Sums of squares for the gap of a qutrit chain with a matrix-product ground state

On an infinite chain with the states |0⟩, |1⟩, |2⟩, Ω has amplitudes ⋯A(s₁)A(s₂)⋯, where
A(0) = [[2,−1], [1,−2]]
A(1) = [[1,1], [−2,−1]]
A(2) = [[1,2], [1,−1]]
In H = Σhᵢ, each h projects 2 adjacent sites on the kernel of their density matrix in Ω. Bound the bulk gap Δ.

All bounds are rounded outwards (lower ones down, upper ones up). The percentage width comes from the printed bounds, as does the factor after “at least”, which is rounded down.

The entries of A(s₁)A(s₂) give the 2-site states that occur in Ω:
(1,1): 3|00⟩ + 4|01⟩ + |02⟩ + 3|10⟩ − |11⟩ + 2|12⟩ + 4|20⟩ − 3|21⟩ + 3|22⟩
(1,2): 3|01⟩ + 5|02⟩ − 3|10⟩ + |12⟩ − 5|20⟩ − |21⟩
(2,1): 5|01⟩ − |02⟩ − 5|10⟩ − 3|12⟩ + |20⟩ + 3|21⟩
(2,2): 3|00⟩ + 3|01⟩ + 4|02⟩ + 4|10⟩ − |11⟩ − 3|12⟩ + |20⟩ + 2|21⟩ + 3|22⟩
They span 4 of 9 dimensions. Products of length 2 span all 2×2 matrices and 3 sites have exactly 4 zero-energy states. So on any longer stretch those differ only by their end indices, and Ω is the infinite chain's only one. The range of h is the orthogonal complement, spanned by these orthogonal vectors (squared norms in brackets):
φ₁ = |00⟩ − |22⟩ (2)
φ₂ = |11⟩ − |12⟩ − |21⟩ (3)
φ₃ = 2|00⟩ − |01⟩ − |02⟩ − |10⟩ − |20⟩ + 2|22⟩ (12)
φ₄ = 3|01⟩ − 3|02⟩ + 3|10⟩ + 4|11⟩ + 2|12⟩ − 3|20⟩ + 2|21⟩ (60)
φ₅ = 5|00⟩ − 13|01⟩ + 23|02⟩ − 13|10⟩ + 36|11⟩ + 18|12⟩ + 23|20⟩ + 18|21⟩ + 5|22⟩ (3390)

The transfer map E(X) = ΣA(s)XA(s)ᵀ is [[6,1,1,6], [1,−6,−1,−1], [1,−1,−6,−1], [6,−1,−1,6]] on X₁₁,X₁₂,X₂₁,X₂₂. From (x + 5)(x − 12)(x² + 7x − 4) = 0 its top eigenvalue is λ = 12, with left eigenvector L = diag(1, 1) and right R = diag(1, 1). The next in modulus is −7.53, so the correlation length is 2.15.

Upper bound. Superpose, with phases zˣ = e^(ikx), the states in which site x has B in place of A, where B(0) = 3e₁₁ − 2e₁₂ + 2e₂₁, B(1) = −e₁₂ + 2e₂₂, B(2) = −e₁₂ + e₂₁ in matrix units eᵢⱼ. A term of H feels only the copies with B under it, and each φ contributes:
φ | N = ⟨φ|BA + zAB⟩ | tr(N†LNR)/‖φ‖²
φ₁ | (5+2z)e₁₁ − 3ze₁₂ + 3e₂₁ + (−4−z)e₂₂ | 32 + 14 cos k
φ₂ | (1−z)e₁₁ + (−1−z)e₁₂ + (−7+z)e₂₁ + (−1+z)e₂₂ | 56/3 − (16/3) cos k
φ₃ | ze₁₁ − 13e₁₂ + (2+5z)e₂₁ + (−1−2z)e₂₂ | 17 + 2 cos k
φ₄ | (28−z)e₁₁ + (−1+2z)e₁₂ + (−10−23z)e₂₁ + (−25+4z)e₂₂ | 103/3 + (10/3) cos k
φ₅ | (27+121z)e₁₁ + (221+33z)e₁₂ + (−25+53z)e₂₁ + (5−89z)e₂₂ | 2556/113 + (586/113) cos k
The sum 14082/113 + (2168/113) cos k, over λ²tr(LR) = 288, is the energy per site: 0.3661 at k = π. Less their component 1/4 along Ω, copies 0,1,2,3 sites apart overlap by 15/16, −61/144, 569/1728, −0.203, and the Fourier sum of all overlaps is the squared norm per site, 1187/336. So Δ ≤ 0.104. The single mode Σₓe^(ikx)(Oₓ − ⟨O⟩)Ω with O = |0⟩⟨0| and k = π gives 0.325. Optimizing B on 1, 2, 3, 4, 5 sites (8, 24, 72, 216, 648 parameters, 2 s) gives Δ ≤ 0.0982, 0.0973, 0.0972, 0.0972, 0.0972 at k = π.

A short certificate, checked exactly, is M = 0.5{h₁,h₂} + 0.5{h₂,h₃} + {h₁,h₃} + 0.25h₁ + 0.45h₂ + 0.24h₃ ≥ 0, with h² = h. The anticommutators have total weight 1 at each distance up to 2, as in H², and farther terms commute and have products ≥ 0. So the translates of M add up to at most H² − 0.06H, and Δ ≥ 0.06.

Lower bounds. Let εₘ be the least nonzero level of m consecutive terms with open ends. Terms more than 1 apart commute, so their products are ≥ 0, and ‖h‖ ≤ 1. Squaring the block and adding its translates, as Knabe did, then gives Δ ≥ (mεₘ − 1)/(m − 1). Gosset and Mozgunov's weights j(m + 1 − j) on the terms give (25/21)(ε₄ − 1/5) at m = 4. More flexibly, a semidefinite program makes Σᵢⱼhᵢhⱼ/(m − |i − j|) − γΣhᵢ/m + Y⊗1 − 1⊗Y ≥ 0 on the block, where Y acts on the excited states of m − 1 terms, within each class of strings that they connect. Over all translates Y cancels and only distant products are missing, so H² ≥ γH and Δ ≥ γ.
m | largest matrix | εₘ ≥ | Knabe | Gosset–Mozgunov | unknowns in Y | γ | seconds
2 | 27 | 1/2 | none | none | 15 | none | <0.01
3 | 81 | 0.3376 | 0.0064 | 0.0522 | 276 | 0.0774 | 0.1
4 | 243 | 0.2587 | 0.0116 | 0.0698 | 3003 | 0.0934 | 8

What mattered at m = 3. Each version of that inequality is limited by a worst block state (uncertified), whose products at distance 0, 1, … add up to about the best γ, in units of its energy. With Y = 0 it has 25, 50, 25% of its energy on successive terms, whereas Y forces equal shares.
version | products by distance | γ
Y = 0 | 1.0000, −0.9943, 0.0042 | 0.00991
no products beyond distance 1 | 1.0000, −0.9675 | 0.0325
full | 1.0000, −0.9229, 0.0003 | 0.0774

So 0.0934 ≤ Δ ≤ 0.0972, a width of 3.9% of the upper bound. The level ε₄ exceeds Δ by a factor of at least 2.6. A ring of 9 sites has gap 0.150 (uncertified), but these bounds are for the infinite chain.